Barta bounds for the 4fπ level of ClC²²⁺ at R = 0.8

An electron in ℝ³ has H = −½Δ − 17/r_A − 6/r_B in atomic units, with A and B fixed 0.8 apart. With ξ = (r_A+r_B)/0.8 and η = (r_B−r_A)/0.8, 4fπ is ρe^(iφ)f(ξ)g(η), in cylindrical ρ and φ, where f has no node and g has 2 nodes. We enclose its energy E without any integral.

Bounds are rounded outwards (lower ones down, upper ones up). Gaps come from the printed bounds.

For E = −(25/8)p², 2r_Ar_B(H−E) acts on fg as the sum of
X = −(ξ²−1)∂² − 4ξ∂ + p²(ξ²−1) − 18.4ξ and Y = −(1−η²)∂² + 4η∂ + p²(1−η²) − 8.8η.
X's lowest eigenvalue α and Y's third β grow with p and cancel at 4fπ, so α + β ≥ 0 at some p proves E ≥ −(25/8)p². Barta's inequality, applied between the nodes, keeps them within the ranges of Xf/f and Yg/g for trial functions with the right numbers of nodes. These ratios have poles unless Xf and Yg vanish at the nodes.

From below, take p = 2.3925, t = (ξ−1)/(ξ+1) in [0,1), and f = (ξ+1)^(1.8454) e^(−2.3925ξ)h(t). Then Xf/f has the term (4.785×3.8454 − 18.4)ξ ≥ 0.000239, and the rest is −12.5210 − 5.2509t − [t(1−t)²h″ + (2 − 7.8792t − 3.6908t²)h′]/h. Put h = exp(∫v dt) with v = 0.5501. That makes the rest
−13.6212 − 1.2192t + 2.6355t² − 0.3026t³,
whose turning and end values are −13.6212 at t = 0, −13.7662 at 0.24 and −12.5075 at 1. Adding the ξ term's 0.000239, α ≥ −13.766.
Put g = (η+0.1073)(η−0.6914)exp(∫v dη) with v = ℓ + (η+0.1073)(η−0.6914)(−0.112 + 0.0002η), where ℓ ≈ 1.0836 + 0.4535η has the least degree that makes Yg vanish at −0.1073 and 0.6914. Then Yg/g = 5.7241 − 8.8η − 5.7241η² − (1−η²)(1.7112 + 0.9091η + 0.0251η² − 0.1159η³ + 0.0128η⁴ − (4×10⁻⁵)η⁵ + (4×10⁻⁸)η⁶) + 4η(1.0919 + 0.5189η − 0.1121η² + 0.0002η³) − (−9.7649 − 5.3125η − 1.9442η² + 0.4482η³ − 0.0008η⁴), the last bracket coming from differentiating the factor (η+0.1073)(η−0.6914). That is
13.7778 − 0.0290η − 0.0179η² + 0.1283η³ + 0.0139η⁴ − 0.1159η⁵ + 0.0128η⁶ − (4×10⁻⁵)η⁷ + (4×10⁻⁸)η⁸,
whose turning and end values are 13.8031 at η = −1, 13.7694 at −0.73, 13.7820 at −0.25, 13.7706 at 0.35, 13.7799 at 0.81 and 13.7699 at 1. So β ≥ 13.769, α + β ≥ 0.003, and E ≥ −(25/8)(2.3925)² ≥ −17.888. Here and below, coefficients are shown rounded, but each step and value uses the exact ones.

From above, take p = 2.35, and f = (ξ+1)^(1.91) e^(−2.35ξ)h(t). Then Xf/f has the term (4.7×3.91 − 18.4)ξ ≤ −0.023, and the rest is −12.797 − 5.558t − [t(1−t)²h″ + (2 − 7.58t − 3.82t²)h′]/h. Put h = exp(∫v dt) with v = 0.49. That makes the rest
−13.777 − 2.084t + 2.352t² − 0.240t³,
whose turning and end values are −13.777 at t = 0, −14.262 at 0.48 and −13.749 at 1. Adding the ξ term's −0.023, α ≤ −13.77.
Put g = (η+0.11)(η−0.69)exp(∫v dη) with v = ℓ + (η+0.11)(η−0.69)(−0.11 − 0.01η), where ℓ ≈ 1.076 + 0.446η has the least degree that makes Yg vanish at −0.11 and 0.69. Then Yg/g = 5.523 − 8.8η − 5.523η² − (1−η²)(1.687 + 0.899η + 0.005η² − 0.128η³ + 0.0006η⁴ + 0.002η⁵ + 0.0001η⁶) + 4η(1.085 + 0.511η − 0.104η² − 0.01η³) − (−9.773 − 5.251η − 1.952η² + 0.428η³ + 0.04η⁴)
= 13.608 − 0.109η + 0.154η² + 0.182η³ − 0.076η⁴ − 0.130η⁵ + 0.0005η⁶ + 0.002η⁷ + 0.0001η⁸,
whose turning and end values are 13.741 at η = −1, 13.593 at 0.26, 13.642 at 0.88 and 13.631 at 1. So β ≤ 13.75, α + β ≤ −0.02, and E ≤ −(25/8)(2.35)² ≤ −17.25.

At p = 2.3925, α's floor −13.766 becomes −17.78 without the coefficient 0.5501. At p = 2.3925, β's floor 13.769 becomes 12.57 with the node −0.1073 at −0.1573, 11.70 with the node −0.1073 at −0.0573, 8.63 with the node 0.6914 at 0.6414, 10.38 with the node 0.6914 at 0.7414, 13.12 without the coefficient −0.112 and 13.769 without the coefficient 0.0002. Without (ξ+1)^(1.8454), Xf/f would fall like −8.83ξ and give no bound.

Tuning p, the nodes and the polynomials in the two exponents, of the listed degrees in t and η, gives these bounds on E. It starts from a fit to the finite-difference results below. The slack is how far the floors lie under α and β at the true p.
degrees | lower | upper | gap/(−E) | slack under α, β | time
0, 2 | −22.3 | −15.7 | 37% | 4, 0.3 | 50 ms
0, 3 | −21.9 | −16.0 | 33% | 4, 0.005 | 50 ms
1, 4 | −17.89 | −17.43 | 2.6% | 0.03, 0.005 | 60 ms
1, 5 | −17.88 | −17.44 | 2.5% | 0.03, 0.0007 | 80 ms
2, 6 | −17.850 | −17.835 | 0.084% | 0.008, 8×10⁻⁵ | 70 ms
3, 8 | −17.8406 | −17.8392 | 0.0078% | 0.0001, 2×10⁻⁶ | 0.1 s
4, 10 | −17.840425 | −17.840361 | 0.00036% | 4×10⁻⁵, <10⁻⁶ | 0.2 s

Finite differences, uncertified, give E ≈ −17.8404 and α = −β ≈ −13.77, with g vanishing at η ≈ −0.107 and 0.691.